A moment hierarchy for spins 1/2 on a hexagonal prism with all its sides capped

All 18 sites have spin s = 1/2. H = Σ J Sᵢ·Sⱼ over 42 bonds:
J = 1 on the path 1–2–…–6, the path 7–8–…–12, 1–6, 1–7, 1–13, 1–18, 2–8, 2–13, 2–14, 3–9, 3–14, 3–15, 4–10, 4–15, 4–16, 5–11, 5–16, 5–17, 6–12, 6–17, 6–18, 7–12, 7–13, 7–18, 8–13, 8–14, 9–14, 9–15, 10–15, 10–16, 11–16, 11–17, 12–17, 12–18
It has 262,144 states and 24 site symmetries. Enclose its ground-state energy E₀.

Bounds are rounded outwards (lower ones down, upper ones up). Gaps and percentages come from the printed bounds.

Luttinger–Tisza. As a matrix, J + diag(μ) ⪰ 0 for μ = 3.01 on {1…12} and 1.34 on {13…18}. Then H + ½Σ μSᵢ² is a sum of squares, and E₀ ≥ −½Σ μ s(s+1) = −½(12×3.01×0.75 + 6×1.34×0.75) ≥ −16.5600. With s² instead, unentangled states have ⟨H⟩ ≥ −5.5200.

Or split H into solvable pieces and their symmetry images, and add up the minima. S(A) sums the spins on the sites A:
  (1/6) S₁·S(2,6,7) ≥ −(1/6)×(1/2)×(3/2 + 1) = −5/24 [12 images]
  (1/3) S(1,2,13)² ≥ (1/3)×(1/2)×(3/2) = 1/4 [12 images]
  (1/6) S(1,7,13)² ≥ (1/6)×(1/2)×(3/2) = 1/8 [12 images]
Pairs in several pieces get their full J: 2/3 + 2×1/6 = 1 on 1–2; 2×1/3 + 2×1/6 = 1 on 1–7; 2/3 + 1/3 = 1 on 1–13 (and pairs equivalent by symmetry). Subtract the squares' s(s+1) terms, 18×(3/4) = 27/2. So E₀ ≥ −12×5/24 + 12×1/4 + 12×1/8 − 27/2 = −23/2. Luttinger–Tisza's optimum would make (1/3) S(1,2,13)² ≈ 0.03, below its minimum.

Singlets on 1–18, 2–14, 3–15, 4–16, 5–17, 6–12, 7–13, 8–9, 10–11 give E₀ ≤ −9×0.75 = −6.75.

Matrix-product states of spin 0 keeping 10, 30, 100 and 114 multiplets (2 s) certify E₀ ≤ −8.8281, −8.9206, −8.9231 and −8.9231. From below, minimize ⟨H⟩ over moments that obey ⟨O†O⟩ ≥ 0 for O in a growing span of operators, and two commutator conditions that any ground state meets. Quadratics are Sᵢ·Sⱼ, Sᵢ×Sⱼ and the symmetric traceless tensors SᵢᵃSⱼᵇ. Gaps are relative to the best trial energy, −8.9231:
  the identity and the 18 spins, which is Luttinger–Tisza with the best μ (13 moments, <0.1 s): E₀ ≥ −16.5001, gap 85%
  + quadratics on the 42 bonds (129 moments, 0.2 s): E₀ ≥ −9.8779, gap 11%
  + quadratics on 96 pairs within distance 2 (400 moments, 0.7 s): E₀ ≥ −9.5453, gap 7.0%
  + quadratics on all 153 pairs (462 moments, 1 s): E₀ ≥ −9.4206, gap 5.6%
  + ⟨[H, Sᵢ·Sⱼ×Sₖ]⟩ = 0 (462 moments, 1 s): E₀ ≥ −9.3900, gap 5.2%
  + ⟨[O†, [H, O]]⟩ ≥ 0 (462 moments, 4 s): E₀ ≥ −9.3480, gap 4.8%
  + Sᵢ(Sⱼ·Sₖ) and Sᵢ·Sⱼ×Sₖ on connected sites (2624 moments, 17 s): E₀ ≥ −9.0629, gap 1.6%
So −0.50350 ≤ E₀/18 ≤ −0.49572. Entanglement gains at least −5.52 + 8.9231 = 3.4031, and the enclosure's width, 0.1398, is 4.1% of that.

The quadratics gain 7.0795 in reaching −9.4206. That bound falls to −9.6303 (3% of the gain lost) without Sᵢ·Sⱼ, falls to −9.5947 (2% of the gain lost) without Sᵢ×Sⱼ and falls to −9.4344 (under 1% of the gain lost) without the tensors.

Uncertified mean ⟨Sᵢ·Sⱼ⟩ in the last relaxation (trial state in brackets), for 108 of the 153 pairs:
  distance 1: −0.215 (−0.192) on 12 pairs like 1–2, −0.235 (−0.225) on 6 pairs like 1–7, −0.211 (−0.220) on 24 pairs like 1–13
  distance 2: 0.113 (0.114) on 12 pairs like 1–3, 0.186 (0.184) on 12 pairs like 1–8, −0.036 (−0.043) on 24 pairs like 1–14, 0.139 (0.129) on 6 pairs like 13–14
  distance 3: −0.096 (−0.074) on 6 pairs like 1–4
  distance 4: 0.089 (0.095) on 6 pairs like 1–10
The pieces' gap of 29% arises as the trial state's unrounded correlations give (1/6) S₁·S(2,6,7) ≈ −0.10 against −5/24, (1/3) S(1,2,13)² ≈ 0.33 against 0.25 and (1/6) S(1,7,13)² ≈ 0.15 against 0.125.

With ⟨H⟩ at most the trial energy, quadratics and commutators certify that in any ground state ⟨Sᵢ·Sⱼ⟩, averaged over the 12 pairs like 1–2, is in [−0.352, −0.128], out of [−0.75, 0.25]. Likewise S(S+1) ≤ 4.2, so the total spin is at most 1.